Temple and Schur bounds for Ni₄ as a square with coupled diagonals

All 4 sites are Ni²⁺ (s = 1). H = Σ J Sᵢ·Sⱼ over 6 bonds (model values, cm⁻¹):
J = 20 on 1–2, 3–4
J = 12 on 2–4
J = 8 on 1–3
J = 5 on 1–4
J = 3 on 2–3
Bound E(S), the lowest energy of total spin S, and find the ground state's spin.

Bounds are rounded outwards (lower ones down, upper ones up), and the terms of Schur's sum are rounded up. Errors and differences come from the printed numbers.

With S(…) summing spins, H is H₀ = 20 S₁·S₂ + 20 S₃·S₄ + 5 S(1,2)·S(3,4) plus V = 3 S₁·S₃ − 2 S₂·S₃ + 7 S₂·S₄. If S(1,2) and S(3,4) have spins a and b, H₀ has Kambe's levels ε = 7.5 a(a+1) + 7.5 b(b+1) + 2.5 S(S+1) − 80. Piece by piece,
  3 S₁·S₃ ≥ −3×1×(1 + 1) = −6
  −2 S₂·S₃ ≥ −2×1×1 = −2
  7 S₂·S₄ ≥ −7×1×(1 + 1) = −14
So V ≥ −6 − 2 − 14 = −22.

By Weyl, a sector's nth level is at least its nth ε − 22; ρ is this bound for n = 2. Its first Kambe state has ⟨H⟩ = η ≥ E, where each bond of V adds J × projection factors × the dot product of the groups it joins. V's squared elements w to other states follow from 6j symbols, and only nonzero ones are listed. Temple gives E ≥ η − Σw/(ρ − η) if η < ρ. The Schur complement gives E ≥ L if L < ρ and Σ w/(ε − 22 − L) ≤ η − L.

S = 0, 3 multiplets: (a, b) = (0, 0) at ε = −80, (1, 1) at −50, (2, 2) at 10.
  η = −80 + 0 + 0 + 0 = −80, and ρ = −72.
  To (1, 1) at −50: w = (3 + 2 + 7)²×4/3 = 192
  Temple: E ≥ −80 − 192/8 ≥ −104.00, worse than Weyl's −102.
  Schur: L = −90.43 works, as 192/18.43 ≤ 10.4178 ≤ 10.43.

S = 1, 6 multiplets: (a, b) = (0, 1) at ε = −60, (1, 0) at −60, (1, 1) at −45, (1, 2) at −15, …
  η = −60 + 0 + 0 + 0 = −60. The lowest ε is degenerate, so Weyl's E ≥ −82 stands.

Diagonalization certifies −86.115 ≤ E(0) ≤ −86.114. Errors from that upper end, relative to η − E ≈ −80 + 86.114 = 6.114, with Schur and Ritz keeping the lowest Kambe states exactly:
  Weyl: ≥ −102 (260%)
  Temple: ≥ −104.00 (293%)
  1 state: ≥ −90.43 (71%), ≤ −80 (100%)
  2 states: ≥ −86.131 (0.28%), ≤ −85.99 (2.0%)
With the true second level, about −49.068, in place of ρ, Temple's formula would give −80 − 192/30.932 ≈ −86.207, an error of 1.5%.

For other spins Weyl gives E(2) ≥ −57 from (1, 1), E(3) ≥ −12 from (1, 2), E(4) ≥ 38 from (2, 2). So S = 0 is lowest, by between −82 + 86.114 = 4.114 and −60 + 86.115 = 26.115 cm⁻¹.